Bounds on BeLiH⁶⁺ (line, R = 1 bohr) carried over from other molecules

Two electrons move in the continuum around fixed nuclei: Li, Be and H lie on a line in that order, with spacing R, where R = 1. In atomic units Ĥ = h₁ + h₂ + 1/r₁₂, with h = −∇²/2 − 3/r_Li − 4/r_Be − 1/r_H. Energies omit the nuclear repulsion, 4/1 + 12/1 + 3/2 = 17.5. The point group is C∞v, of whose rotations about the z axis only multiples of 45° are used to sort the states. How well do certified results for other charges and sizes bound the energy E of its lowest singlet and triplet, with no new integral?

Bounds are rounded outwards (lower ones down, upper ones up), with L/κ and its weighted sum rounded down. Percentages come from the printed numbers.

Let another molecule have the certified lower bound L, and fit on some of these centres when enlarged κ times. Scaling gives κT − ΣZ/r + 1/r₁₂ ≥ L/κ with its charges Z, where T is the kinetic energy. From a library of solved molecules of comparable charge and size, a linear program picks some, with weights w that use no more repulsion than Ĥ has (Σw ≤ 1), and leave a share t = 1 − Σwκ ≥ 0 of T. If charges totalling z are still missing, they and tT are bounded like a hydrogenic atom, which costs z²/t for singlets and 5z²/(8t) for triplets. Then E is at least Σ wL/κ less that cost. Each row names a molecule, its charges and the centres that it is put on, and κ is the first two centres' distance here over that in the molecule (rounded up if irrational).

singlets of diatomics | L | κ | Z at Li | Z at Be | Z at H | L/κ | w
Be₂⁶⁺ (4, 4) on Li, Be | −23.854 | 1/1 = 1 | 4 | 4 | 0 | −23.854 | 0.75
Be₂⁶⁺ (4, 4) on Be, H | −23.854 | 1/1 = 1 | 0 | 4 | 4 | −23.854 | 0.25
weighted sum |  | 1 | 3 | 4 | 1 | −23.8540 | 1

No charge is missing, so E ≥ −23.8540.

singlets of up to three centres | L | κ | Z at Li | Z at Be | Z at H | L/κ | w
LiHeH⁴⁺ (2, 3, 1) on Li, Be, H | −12.215 | 1/1.25 = 0.8 | 2 | 3 | 1 | −15.269 | 5/17
Li₃⁷⁺ (3, 3, 3) on Li, Be, H | −15.872 | 1/1.5 = 2/3 | 3 | 3 | 3 | −23.808 | 4/17
LiHe³⁺ (3, 2) on Be, Li | −10.109 | 1/1.5 = 2/3 | 2 | 3 | 0 | −15.164 | 11/51
CB⁹⁺ (6, 5) on Be, Li | −51.191 | 1/0.6 = 5/3 | 5 | 6 | 0 | −30.715 | 7/51
OB¹¹⁺ (8, 5) on Be, Li | −80.049 | 1/0.5 = 2 | 5 | 8 | 0 | −40.025 | 2/17
weighted sum |  | 1 | 3 | 4 | 1 | −22.2881 | 1

No charge is missing, so E ≥ −22.2881. From above, the library's best singlet trial function for this shape, that of BLiH⁷⁺ (3, 5, 1) on Li, Be, H, with κ = 1.25, has T ≤ 21.565, 1/r₁₂ ≤ 2.736 and Σ1/r ≥ 2.767 at Li, 9.170 at Be and 2.396 at H, so E ≤ 21.565/1.25² + (2.736 − 3·2.767 − 4·9.170 − 2.396)/1.25 ≤ −21.911.

triplets of diatomics | L | κ | Z at Li | Z at Be | Z at H | L/κ | w
Be₂⁶⁺ (4, 4) on Li, Be | −22.842 | 1/1 = 1 | 4 | 4 | 0 | −22.842 | 0.75
Be₂⁶⁺ (4, 4) on Be, H | −22.842 | 1/1 = 1 | 0 | 4 | 4 | −22.842 | 0.25
weighted sum |  | 1 | 3 | 4 | 1 | −22.8420 | 1

No charge is missing, so E ≥ −22.8420.

triplets of up to three centres | L | κ | Z at Li | Z at Be | Z at H | L/κ | w
Li₂He⁶⁺ (3, 3, 2) on Li, Be, H | −14.317 | 1/1.5 = 2/3 | 3 | 3 | 2 | −21.476 | 0.2
BLiH⁷⁺ (3, 5, 1) on Li, Be, H | −27.002 | 1/0.8 = 1.25 | 3 | 5 | 1 | −21.602 | 0.3
Be₂Li⁹⁺ (4, 4, 3) on Li, Be, H | −30.090 | 1/0.8 = 1.25 | 4 | 4 | 3 | −24.072 | 0.1
LiHe³⁺ (3, 2) on Be, Li | −9.062 | 1/1.5 = 2/3 | 2 | 3 | 0 | −13.593 | 0.3
CB⁹⁺ (6, 5) on Be, Li | −46.157 | 1/0.6 = 5/3 | 5 | 6 | 0 | −27.695 | 0.1
weighted sum |  | 1 | 3 | 4 | 1 | −20.0304 | 1

No charge is missing, so E ≥ −20.0304. From above, the library's best triplet trial function for this shape, that of BLiH⁷⁺ (3, 5, 1) on Li, Be, H, with κ = 1.25, has T ≤ 19.495, 1/r₁₂ ≤ 1.231 and Σ1/r ≥ 4.538 at Li, 6.430 at Be and 1.956 at H, so E ≤ 19.495/1.25² + (1.231 − 3·4.538 − 4·6.430 − 1.956)/1.25 ≤ −19.570.

Solving this system directly shows the losses. In brackets is each bound's distance from the direct upper bound, relative to the ionization energy (the ion's ground energy, from a separate trial function, less this level's upper bound: −12.099 + 21.999 = 9.900 for ¹Σ⁺, −12.099 + 19.725 = 7.626 for ³Σ⁺):

spin | direct enclosure | direct, without electron repulsion | carried lower bounds | carried upper bound
singlet | [−21.9997491, −21.9997004] | −24.204 (22%) | −23.8540 (19%), −22.2881 (2.9%) | −21.911 (0.90%)
triplet | [−19.7252101, −19.7251618] | −20.738 (13%) | −22.8420 (41%), −20.0304 (4.0%) | −19.570 (2.0%)

The carried bounds alone put the triplet at least 1.8806 above the singlet.